Barta bounds for the odd (0,0) level of charges 3 and −2 in a plane at R = 4

An electron in ℝ² has H = −½Δ − 3/r_A + 2/r_B in atomic units, with A and B fixed 4 apart. With ξ = (r_A+r_B)/4 and η = (r_B−r_A)/4, the odd (0,0) state is y f(ξ)g(η), y being the coordinate across the axis, where f has no node and g has no node. We enclose its energy E without any integral.

Bounds are rounded outwards (lower ones down, upper ones up). Gaps come from the printed bounds.

For E = −(1/8)p², 2r_Ar_B(H−E) acts on fg as the sum of
X = −(ξ²−1)∂² − 3ξ∂ + p²(ξ²−1) − 4ξ and Y = −(1−η²)∂² + 3η∂ + p²(1−η²) − 20η.
X's lowest eigenvalue α and Y's lowest β grow with p and cancel at this level, so α + β ≥ 0 at some p proves E ≥ −(1/8)p². By Barta's inequality they lie within the ranges of Xf/f and Yg/g for positive trial functions.

From below, take p = 3.48, t = (ξ−1)/(ξ+1) in [0,1), and f = (ξ+1)^(−0.92) e^(−3.48ξ)h(t). Then Xf/f has the term (6.96×0.58 − 4)ξ ≥ 0.0368, and the rest is 7.7832 − 0.3864t − [t(1−t)²h″ + (1.5 − 17.76t + 2.34t²)h′]/h. Put h = exp(∫v dt) with v = 0.03. That makes the rest
7.7382 + 0.1455t − 0.0684t² − 0.0009t³,
which runs from 7.7382 at t = 0 to 7.8144 at 1. Adding the ξ term's 0.0368, α ≥ 7.775.
Put g = exp(∫v dη) with v = 4.48 − 0.55η + 0.15η². Then Yg/g = 12.1104 − 20η − 12.1104η² − (1−η²)(19.5204 − 4.628η + 1.6465η² − 0.165η³ + 0.0225η⁴) + 3η(4.48 − 0.55η + 0.15η²)
= −7.41 − 1.932η + 4.1135η² − 4.013η³ + 1.624η⁴ − 0.165η⁵ + 0.0225η⁶,
whose turning and end values are 4.4600 at η = −1, −7.7623 at 0.91 and −7.7600 at 1. So β ≥ −7.763, α + β ≥ 0.012, and E ≥ −(1/8)(3.48)² ≥ −1.5138. Here and below, coefficients are shown rounded, but each step and value uses the exact ones.

From above, take p = 3.45, and f = (ξ+1)^(−0.93) e^(−3.45ξ)h(t). Then Xf/f has the term (6.9×0.57 − 4)ξ ≤ −0.067, and the rest is 7.812 − 0.3999t − [t(1−t)²h″ + (1.5 − 17.66t + 2.36t²)h′]/h. Put h = exp(∫v dt) with v = 0.02. That makes the rest
7.782 − 0.0471t − 0.0464t² − 0.0004t³,
which runs from 7.7820 at t = 0 to 7.6881 at 1. Adding the ξ term's −0.067, α ≤ 7.715.
Put g = exp(∫v dη) with v = 5.43 − 2.58η + 1.24η². Then Yg/g = 11.9025 − 20η − 11.9025η² − (1−η²)(26.9049 − 25.5388η + 20.1228η² − 6.3984η³ + 1.5376η⁴) + 3η(5.43 − 2.58η + 1.24η²)
= −15.0024 + 21.8288η − 12.8604η² − 15.4204η³ + 18.5852η⁴ − 6.3984η⁵ + 1.5376η⁶,
whose turning and end values are −7.7500 at η = −1, −26.4210 at −0.60, −7.7343 at 0.74, −7.7832 at 0.91 and −7.7300 at 1. So β ≤ −7.730, α + β ≤ −0.015, and E ≤ −(1/8)(3.45)² ≤ −1.487.

At p = 3.48, α's floor 7.775 becomes 7.43 without the coefficient 0.03. At p = 3.48, β's floor −7.763 becomes −21.20 without the coefficient 4.48, −9.59 without the coefficient −0.55 and −8.21 without the coefficient 0.15.

Tuning p and the polynomials in the two exponents, of the listed degrees in t and η, gives these bounds on E. It starts from a fit to the finite-difference results below. The slack is how far the floors lie under α and β at the true p.
degrees | lower | upper | gap/(−E) | slack under α, β | time
0, 0 | −7.39 | none | – | 0.4, 12 | 9 ms
0, 1 | −1.59 | −0.22 | 91% | 0.4, 0.09 | 70 ms
1, 2 | −1.52 | −1.39 | 8.6% | 0.004, 0.01 | 0.1 s
1, 3 | −1.510 | −1.493 | 1.1% | 0.004, 0.001 | 0.2 s
2, 4 | −1.5082 | −1.5064 | 0.12% | 4×10⁻⁵, 0.0003 | 0.2 s
3, 6 | −1.50813 | −1.50801 | 0.0080% | <10⁻⁶, 0.0001 | 0.3 s
4, 8 | −1.5081160 | −1.5081075 | 0.00056% | <10⁻⁶, 3×10⁻⁵ | 0.4 s

Finite differences, uncertified, give E ≈ −1.50811 and α = −β ≈ 7.773. At degree 3, the best Yg/g touches its floor at 0.56 (weight 0.22) and 0.90 (weight 0.78), the weights being the Lagrange multipliers of the search for the highest floor. As a distribution these have ⟨η⟩ = 0.83 and ⟨η²⟩ = 0.70, against the true 0.83 and 0.70.